A spin glass with unequal bonds on the square lattice, repeating every 20 sites

The infinite square lattice consists of the integer points (x, y), with metric R² = x² + y². Spins σ = ±1 have H = −Σ J σσ′, with bonds on the pairs at R² = 1. The couplings have periods (5,0) and (0,4). Counting x from 0 along each row, the rows y = 0 to 3 of a cell are abcde, fghij, klmno, pqrst. Two letters name a bond, which may cross into the next cell. Unless listed, J = 1.

Sample 1: J = −1 on ae, af, bq, ch, di, gl, hi, ij, in, jo, ko, no, ns, qr; J = −2 on kp; J = 2 on et, fj; J = −3 on gh, ot, pq, pt; J = 3 on cd, cr, ds, ej, fk, hm, lm, mn, rs.
Sample 2: J = −1 on ap, lm; J = −2 on ds; J = 2 on bg, di, et, gh, hm, kp, mn, ot; J = −3 on jo; J = 3 on de, ko, ns, pt, rs.
Sample 3: J = −1 on gh, hm, mn, mr, pt, qr, st; J = −2 on bc, jo, lq; J = 2 on bq, di, fg, fj, ij, ko, ns; J = 3 on ab, ch, et, gl.
Sample 4: J = −1 on de, di, et, fk, gh, in, jo; J = −2 on ej; J = 2 on af, cr, pq, pt; J = −3 on bc, fj; J = 3 on fg, gl, lm, mn, ns.

Bound each sample's ground-state energy per cell, E₀, over all configurations of the infinite lattice.

Per cell, E = −S + 2W, where S is the sum of the strengths |J|, and W is that sum over the broken (positive) terms. A loop with a negative product of J is frustrated: it must break a bond. If such loops are weighted so that those through each term add to at most its strength, their total weight is at most W. Those tried here repeat no letter, and loops must close in the infinite lattice.

Sample 1 has S = 69. Its shortest candidates have 4 terms (abgf, cdih, fglk, lmrq, mnsr, nots), and the best weights give W ≥ 4. Breaking ch, fg, lq, ns in every cell would pay for these, but gives bcdihg no break. Allowing up to 6, 8 terms (24, 98 candidates) gives 9/2, 5.
The certificate puts weight 1 on fglk, lmrq, nots, bcdihg, cdejinmh. So E₀ ≥ −69 + 2·5 = −59.
Setting σ = −1 only on a, b, g, i, o, p breaks bc, ch, fg, ns, qr, so W = 5 and E₀ = −59. The shortest loops proved 80% of W. A ground state can break terms with spare strength only at zero density, and here these are ab, ae, af, ap, bq, cd, cr, ds, ej, et, fj, fk, gh, hm, jo, ko, kp, lm, mn, ot, pq, pt, rs.

Sample 2 has S = 61. Its shortest candidates have 4 terms (abqp, aetp, cdsr, dets, fjok, ghml, ijon, lmrq), and the best weights give W ≥ 6. Breaking ap, cd, fj, ij, lm, st in every cell would pay for these, but gives aejokf no break. Allowing up to 6 terms (30 candidates) gives 7.
The certificate puts weight 1 on abqp, cdsr, dets, ijon, lmrq, aejokf, fglkoj. So E₀ ≥ −61 + 2·7 = −47.
Setting σ = +1 on the whole cell breaks ap, ds, jo, lm, so W = 7 and E₀ = −47. The shortest loops proved 86% of W. Strength is spare on bc, bg, ch, de, di, et, gh, hi, hm, ko, kp, mn, ns, ot, pt, rs.

Sample 3 has S = 58. Its shortest candidates have 4 terms (aetp, dets, fjok, ijon, klqp, kotp, lmrq, nots), and the best weights give W ≥ 6.
The certificate puts weight 1 on aetp, dets, fjok, ijon, klqp, lmrq. So E₀ ≥ −58 + 2·6 = −46.
Setting σ = +1 only on a, b, f, g, k, l, m, p, q, and reversing all spins with each step of (5,0), breaks jo, lq, pt, st, so W = 6 and E₀ = −46. Strength is spare on ab, af, bc, bg, bq, cd, ch, cr, di, ej, et, fg, fj, gh, gl, hi, hm, ij, ko, mn, ns, ot, rs.

Sample 4 has S = 59. Its shortest candidates have 4 terms (aetp, bcrq, cdih, deji, fglk, fjok, ghml, hinm), and the best weights give W ≥ 5.
The certificate puts weight 1 on aetp, bcrq, deji, fjok, hinm. So E₀ ≥ −59 + 2·5 = −49.
Setting σ = +1 only on c, d, h, i, j, and reversing all spins with each step of (0,4), breaks ap, bq, di, fk, hm, so W = 5 and E₀ = −49.

All this took 0.3 s, with the cell's loops already listed.